Certified correlations of a spin-½ Heisenberg strip with four sites, one triangle and two squares per cell

Each cell n ∈ ℤ has spins aₙ, bₙ, cₙ and dₙ of length ½ (ħ = 1), and

H = Σₙ [0.5 (aₙ·bₙ + bₙ·cₙ + cₙ·bₙ₊₁) + aₙ·cₙ + aₙ·dₙ + dₙ·aₙ₊₁ + bₙ·aₙ₊₁].

Bound the mean of O = aₙ·bₙ, averaged over n, in every ground state, and then other correlations.

Bounds, including those on probabilities, are rounded outwards (lower ones down, upper ones up). Widths and probabilities come from the printed bounds.

The spectrum of O runs from −0.75 to 0.25. A matrix-product state of bond dimension χ = 48 has energy at most U = −1.6246 per cell. A ground state of H is a trial state for H + tΣₙO, so if that operator's energy is at least L(t), then t⟨O⟩ ≥ L(t) − U.

For t = 2, that operator is the sum of the translates of

K = 2.5 a₂·b₂ + a₂·c₂ + a₂·d₂ + d₁·a₂ − 0.25 b₁·c₁ + 0.75 b₂·c₂ + b₁·a₂ + 0.5 c₁·b₂.

The sectors of K begin at −2.345 for total spin ½, −2.423 for 3/2, −2.290 for 5/2 and 1.875 for 7/2. So ⟨O⟩ ≥ (−2.423 + 1.6246)/2 ≥ −0.400.

For t = −2, take

K = −1.5 a₂·b₂ + a₂·c₂ + a₂·d₂ + d₁·a₂ + 0.37 b₁·c₁ + 0.13 b₂·c₂ + b₁·a₂ + 0.5 c₁·b₂.

The sectors of K begin at −2.0291 for total spin ½, −2.027 for 3/2, −1.249 for 5/2 and 0.875 for 7/2. So ⟨O⟩ ≤ (−2.030 + 1.6246)/(−2) ≤ 0.203.

Averaged over translations, any state's density matrix on the consecutive sites b₁, c₁, d₁, a₂, b₂, c₂, d₂, a₃, b₃, c₃, d₃ (written b₁…d₃) has equal marginals on its first and last seven spins. Minimizing the energy over all such matrices, at round values of t picked with hindsight from the optimization below, gives:

t | L(t) | ⟨O⟩
−2 | −1.828 | ≤ 0.102
−1 | −1.677 | ≤ 0.053
−0.5 | −1.656 | ≤ 0.063
0.2 | −1.6967 | ≥ −0.361
0.5 | −1.747 | ≥ −0.245
1 | −1.877 | ≥ −0.253

With t optimized for each side, and shown rounded, the interval closes as follows. Each row rests on separate certificates, which are not printed. Widths are fractions of the operator's spectral range.

best cluster tried of each length, by L(0) | L(0) | best t (lower, upper) | ⟨O⟩ | width | time
a₁…b₂ | −2.165 | 2.89, −4.1 | −0.518 to 0.207 | 73% | 0.06 s
b₁…d₂ | −1.775 | 1.18, −1.334 | −0.341 to 0.131 | 47% | 0.08 s
b₁…a₃ | −1.745 | 0.94, −1.35 | −0.298 to 0.124 | 42% | 0.1 s
b₁…b₃ | −1.725 | 0.877, −1.124 | −0.283 to 0.102 | 39% | 0.2 s
b₁…c₃ | −1.701 | 0.779, −0.968 | −0.265 to 0.074 | 34% | 0.6 s
b₁…d₃ | −1.676 | 0.649, −0.79 | −0.238 to 0.049 | 29% | 2 s

Without any U, b₁…d₃ allows −0.75 to 0.25; with U = −0.967 (χ = 1), −0.650 to 0.25; with U = −1.299 (χ = 2), −0.506 to 0.242; with U = −1.457 (χ = 4), −0.406 to 0.186; with U = −1.577 (χ = 8), −0.299 to 0.100.

The same method bounds other means. The last two columns, from the density matrix that gives L(0) and from the trial state, are uncertified.

operator | spectral range | proved on b₁…d₃ | width | at L(0) | trial state
aₙ·bₙ | 1 | −0.238 to 0.049 | 29% | −0.084 | −0.093
aₙ·cₙ | 1 | −0.442 to −0.043 | 40% | −0.272 | −0.244
aₙ·dₙ | 1 | −0.555 to −0.134 | 42% | −0.354 | −0.337
dₙ·aₙ₊₁ | 1 | −0.551 to −0.143 | 41% | −0.340 | −0.351
bₙ·cₙ | 1 | −0.375 to 0.020 | 40% | −0.157 | −0.166
bₙ·aₙ₊₁ | 1 | −0.483 to −0.176 | 31% | −0.340 | −0.347
cₙ·bₙ₊₁ | 1 | −0.634 to −0.306 | 33% | −0.500 | −0.434
cₙ·dₙ | 1 | −0.152 to 0.208 | 36% | 0.079 | 0.061
bₙ·dₙ | 1 | −0.006 to 0.243 | 25% | 0.154 | 0.167

These averages over n have consequences. The spins cₙ and bₙ₊₁ are entangled for at least some n, as −0.306 < −0.25, the limit for separable states, and form a singlet with mean probability 55.6 to 88.4%. The signs of ⟨aₙ·bₙ⟩, ⟨bₙ·cₙ⟩, ⟨cₙ·dₙ⟩ and ⟨bₙ·dₙ⟩ stay open.